Effective mass along ∇x from the ground state's density, in an orthorhombic lattice with space group Pnma

In the infinite continuum, H = −∇² + (∇²√ρ)/√ρ has ground state √ρ, where

ρ = 1 − 0.5 C₁ + 0.5 C₂ − 0.5 C₃
C₁ = cos x cos z
C₂ = sin x sin y cos z
C₃ = sin 2x sin z

The coordinates are the phases of the reciprocal basis vectors, in which ∇² = ∂x² + 1.5∂y² + 2∂z². For small k along ∇x the lowest band is φ|k|². Bound φ = m/m*, which is also a mean-field condensate's superfluid fraction at this density.

Bounds are rounded outwards (lower ones down, upper ones up). Percentages come from the printed numbers.

For periodic u, the state √ρ exp(iκ(x + u)) has energy κ²J, where J = ⟨ρ|∇(x + u)|²⟩ is a mean over the cell. The best u is exact to order κ², so φ = min J. Subdividing the cell proves 0.13 ≤ ρ ≤ 1.87, so φ ≥ 0.13. By Cauchy–Schwarz, any conserved current also gives a lower bound. A uniform one gives φ ≥ 1/⟨1/ρ⟩ ≥ 0.80, and straight streamlines (Leggett) the mean of each line's harmonic mean, φ ≥ 0.81. At fixed x, ρ averages to 1, so no u(x) improves on φ ≤ 1.

Any u has a residual r = ∇·ρ∇(x + u), and correcting it would lower J by exactly ⟨r (−∇·ρ∇)⁻¹ r⟩. Replacing ρ there by its extremes puts the minimum between J − R/0.13 and J − R/1.87, where R = ⟨r (−∇²)⁻¹ r⟩. These 17 waves are needed, with −∇²f = tf:

wave | t | mean square
f₁ = sin x cos z | 3 | 1/4
f₂ = cos x sin y cos z | 4.5 | 1/8
f₃ = cos 2x sin z | 6 | 1/4
f₄ = sin y | 1.5 | 1/2
f₅ = sin 2x | 4 | 1/2
f₆ = cos 2x sin y | 5.5 | 1/4
f₇ = cos x sin 2z | 9 | 1/4
f₈ = sin y cos 2z | 9.5 | 1/4
f₉ = sin 2x cos 2y | 10 | 1/4
f₁₀ = sin x sin y sin 2z | 10.5 | 1/8
f₁₁ = sin 2x cos 2z | 12 | 1/4
f₁₂ = cos 2x sin y cos 2z | 13.5 | 1/8
f₁₃ = sin 4x | 16 | 1/2
f₁₄ = cos 3x sin 2z | 17 | 1/4
f₁₅ = sin 2x cos 2y cos 2z | 18 | 1/8
f₁₆ = sin 3x sin y sin 2z | 18.5 | 1/8
f₁₇ = sin 4x cos 2z | 24 | 1/4

∇x·∇C₁ = −f₁, ∇x·∇C₂ = f₂ and ∇x·∇C₃ = 2 f₃. So u = 0 has r = 0.5 f₁ + 0.5 f₂ − f₃ and R = 0.5²×(1/4)/3 + 0.5²×(1/8)/4.5 + 1²×(1/4)/6 ≈ 0.06944, giving 0.465 ≤ φ ≤ 0.963, which gains nothing from below. Next vary u in f₁, f₂ and f₃.

−∇·(C₁∇f₁) = (1/2) f₅ + (3/2) f₁₁
−∇·(C₂∇f₁) = −(1/2) f₆ + f₈ − (3/2) f₁₂
−∇·(C₃∇f₁) = (3/4) f₇ − (7/4) f₁₄
−∇·(C₁∇f₂) = (3/8) f₄ + (7/8) f₆ + (11/8) f₈ + (15/8) f₁₂
−∇·(C₂∇f₂) = (1/4) f₅ − (5/8) f₉ + (3/4) f₁₁ − (9/8) f₁₅
−∇·(C₃∇f₂) = (9/8) f₁₀ + (17/8) f₁₆
−∇·(C₁∇f₃) = (3/2) f₇ + (5/2) f₁₄
−∇·(C₂∇f₃) = −(3/2) f₁₀ + (5/2) f₁₆
−∇·(C₃∇f₃) = 2 f₁₃ − 3 f₁₇

With coefficients c₁, c₂ and c₃, J = 1 − 0.25 c₁ − 0.125 c₂ + 0.5 c₃ + 0.75 c₁² + 0.5625 c₂² + 1.5 c₃². Near its minimum, u = 0.17 f₁ + 0.11 f₂ − 0.17 f₃ has J ≈ 0.9306 and
r = −0.01 f₁ + 0.005 f₂ + 0.02 f₃ + 0.020625 f₄ + 0.02875 f₅ + 0.090625 f₆ − 0.06375 f₇ − 0.009375 f₈ + 0.034375 f₉ − 0.065625 f₁₀ + 0.08625 f₁₁ + 0.230625 f₁₂ − 0.17 f₁₃ − 0.36125 f₁₄ + 0.061875 f₁₅ + 0.329375 f₁₆ + 0.255 f₁₇.
Then R ≈ 0.00575 (its largest parts being 33% from f₁₄, 16% from f₁₃ and 13% from f₁₆), so 0.886 ≤ φ ≤ 0.928. The best u has the symmetry of ∇x·∇ρ, and all such waves up to a cutoff give:

symmetrized waves in u | J ≤ | φ ≥ | φ ≤ | width/(1 − φ) | time
7 with t ≤ 6 | 0.930 | 0.891 | 0.928 | 48% | 13 ms
17 with t ≤ 12 | 0.930 | 0.892 | 0.928 | 47% | 0.8 ms
38 with t ≤ 22 | 0.9249 | 0.9166 | 0.9243 | 10% | 1 ms
84 with t ≤ 39 | 0.9238 | 0.9222 | 0.9237 | 2.0% | 6 ms
187 with t ≤ 67.5 | 0.92354 | 0.92332 | 0.92353 | 0.27% | 12 ms
415 with t ≤ 115.5 | 0.923496 | 0.923482 | 0.923495 | 0.017% | 26 ms
555 with t ≤ 142.5 | 0.9234939 | 0.9234890 | 0.9234935 | 0.0059% | 47 ms

So 1.0828446 ≤ m*/m ≤ 1.0828500. Second order in ρ − 1 gives 1 − 0.06944, which is provably too high, by about 9.2% of 1 − φ. Along ∇y, φ lies in [0.9886, 0.9887], so that direction is lighter. Along ∇z, φ lies in [0.9135, 0.9136], so that direction is heavier.

Changing the modulation gives:

ρ | second order | certified φ
1 − 0.25 C₁ + 0.25 C₂ − 0.25 C₃ | 0.9826 | [0.9822, 0.9823]
1 + 0.5 C₂ − 0.5 C₃ | 0.9514 | [0.9486, 0.9487]
1 − 0.5 C₁ − 0.5 C₃ | 0.9375 | [0.9326, 0.9327]
1 − 0.5 C₁ + 0.5 C₂ | 0.9722 | [0.9707, 0.9708]